Charge transfer with three strictly correlated electrons on 7 sites of a triangular lattice

A finite lattice model has three electrons, at most one per site. Along two unit vectors at 60°, the sites are A (0,0), B (1,0), C (2,0), D (6,0), E (5,1), F (4,2), G (5,2):

  A B C       D
             E
            F G

The Coulomb pair energy 60/r is rounded to w = 60, 35, 30, 17, 17, 15, 14, 13, 12, 11, 11, 10, 10 at squared distances r² = 1, 3, 4, 12, 13, 16, 19, 21, 25, 28, 31, 36, 39. For 0 ≤ x ≤ 0.7 the mean occupations are ρ = A x, B x, C 0.2, D 0.5, E 0.6, F 0.7 − x, G 1 − x. A plan is a mixture of configurations (lists of occupied sites) with these means, and V(x) is the least mean repulsion of any plan.

The pair energies are
   B  C  D  E  F  G
A 60 30 10 11 11 10
B    60 12 13 14 11
C       15 17 17 14
D          60 30 35
E             60 60
F                60

Lower bounds. For a potential u on the sites, let c be the least of repulsion minus summed u over the 35 configurations. Averaging over a plan gives V(x) ≥ c + Σ u_i ρ_i(x), a line of slope u_A + u_B − u_F − u_G. Each u below is optimal at the stated x, and a configuration that attains c is in brackets.
1. At x = 0, u = (0, 3, 10, 74, 129, 99, 104) has c = 81 − 233 = −152 (AEG) and Σuρ = 289.7 − 200x, so V ≥ 137.7 − 200x.
2. At x = 0.7, u = (26, 30, 4, 27, 30, 0, 3) has c = 84 − 86 = −2 (ABE) and Σuρ = 35.3 + 53x, so V ≥ 33.3 + 53x.
3. Lines 1 and 2 cross at x ≈ 0.41, where u = (0, 3, 10, 33, 60, 30, 33) has c = 58 − 70 = −12 (ACE) and Σuρ = 108.5 − 60x, so V ≥ 96.5 − 60x.
4. Lines 1 and 3 cross at x ≈ 0.29, where u = (0, 3, 10, 72, 99, 71, 74) has c = 51 − 143 = −92 (ADF) and Σuρ = 221.1 − 142x, so V ≥ 129.1 − 142x.
5. Lines 2 and 3 cross at x ≈ 0.56, where u = (22, 26, 0, 23, 49, 19, 22) has c = 84 − 97 = −13 (ABE) and Σuρ = 76.2 + 7x, so V ≥ 63.2 + 7x.
6. Lines 1 and 4 cross at x ≈ 0.15, where u = (0, 3, 10, 68, 123, 99, 98) has c = 82 − 222 = −140 (AEF) and Σuρ = 277.1 − 194x, so V ≥ 137.1 − 194x.
7. Lines 3 and 4 cross at x ≈ 0.40, where u = (0, 3, 10, 72, 99, 69, 72) has c = 81 − 171 = −90 (ADE) and Σuρ = 217.7 − 138x, so V ≥ 127.7 − 138x.
8. Lines 3 and 5 cross at x ≈ 0.50, where u = (0, 3, 9, 32, 58, 28, 32) has c = 58 − 67 = −9 (ACE) and Σuρ = 104.2 − 57x, so V ≥ 95.2 − 57x.
9. Lines 4 and 6 cross at x ≈ 0.15, where u = (0, 3, 10, 68, 99, 75, 74) has c = 51 − 143 = −92 (ADF) and Σuρ = 221.9 − 146x, so V ≥ 129.9 − 146x.

Upper bounds. At both ends, and wherever the highest line changes, a plan attains it:
x = 0: 0.4 DFG + 0.3 EFG + 0.2 CEG + 0.1 DEG costs 0.4·125 + 0.3·180 + 0.2·91 + 0.1·155 = 137.7.
Lines 1 and 6, x = 0.6/6 = 0.1: 0.4 DFG + 0.2 CEG + 0.1 AEG + 0.1 BEG + 0.1 DEF + 0.1 EFG costs 0.4·125 + 0.2·91 + 0.1·81 + 0.1·84 + 0.1·150 + 0.1·180 = 117.7.
Lines 6 and 9, x = 7.2/48 = 0.15: 0.4 DFG + 0.2 CEG + 0.15 BEG + 0.1 AEG + 0.1 DEF + 0.05 AEF costs 0.4·125 + 0.2·91 + 0.15·84 + 0.1·81 + 0.1·150 + 0.05·82 = 108.
Lines 9 and 4, x = 0.8/4 = 0.2: 0.3 DFG + 0.2 BEG + 0.2 CEG + 0.1 ADF + 0.1 AEG + 0.1 DEF costs 0.3·125 + 0.2·84 + 0.2·91 + 0.1·51 + 0.1·81 + 0.1·150 = 100.7.
Lines 4 and 7, x = 1.4/4 = 0.35: 0.35 BEG + 0.25 ADF + 0.15 CDG + 0.1 AEG + 0.1 DEF + 0.05 CEG costs 0.35·84 + 0.25·51 + 0.15·64 + 0.1·81 + 0.1·150 + 0.05·91 = 79.4.
Lines 7 and 3, x = 31.2/78 = 0.4: 0.4 BEG + 0.3 ADF + 0.1 ADE + 0.1 CDG + 0.1 CEG costs 0.4·84 + 0.3·51 + 0.1·81 + 0.1·64 + 0.1·91 = 72.5.
Lines 3 and 8, x = 1.3/3 = 13/30: 13/30 BEG + 4/15 ADF + 2/15 CDG + 0.1 ADE + 1/15 ACE costs (13/30)·84 + (4/15)·51 + (2/15)·64 + 0.1·81 + (1/15)·58 = 70.5.
Lines 8 and 5, x = 32/64 = 0.5: 0.3 BEG + 0.2 ACE + 0.2 ADF + 0.2 BDG + 0.1 ADE costs 0.3·84 + 0.2·58 + 0.2·51 + 0.2·58 + 0.1·81 = 66.7.
Lines 5 and 2, x = 29.9/46 = 0.65: 0.35 BDG + 0.3 ABE + 0.2 ACE + 0.1 ADE + 0.05 ADF costs 0.35·58 + 0.3·84 + 0.2·58 + 0.1·81 + 0.05·51 = 67.75.
x = 0.7: 0.4 ABE + 0.3 BDG + 0.1 ACD + 0.1 ACE + 0.1 ADE costs 0.4·84 + 0.3·58 + 0.1·55 + 0.1·58 + 0.1·81 = 70.4.
Mixing neighbouring plans attains it in between, so V is exact throughout. Its greatest sag below its end-to-end chord is 26.74, and relative to that the largest gap was 62% with 2 lines, 32% with 3, 16% with 4, 1.1% with 5, 0.71% with 6 or 7 and 0.69% with 8.

At a kink two potentials are optimal, so their difference stops a combination of counts n from fluctuating:
x | slope | in every optimal plan
0.1 | −200 → −194 | n(DEG) = 2
0.15 | −194 → −146 | n(EFG) = 2
0.2 | −146 → −142 | n(D) − n(F) = 0
0.35 | −142 → −138 | n(FG) = 1
0.4 | −138 → −60 | n(ABC) = 1
13/30 | −60 → −57 | n(AB) − n(EF) = 0
0.5 | −57 → 7 | 32n(B) + 31n(A) − n(G) = 31, and also n(AB) = 1
0.65 | 7 → 53 | n(EFG) = 1
For any bias b between −138 and −60, V(x) − bx is least at x = 0.4.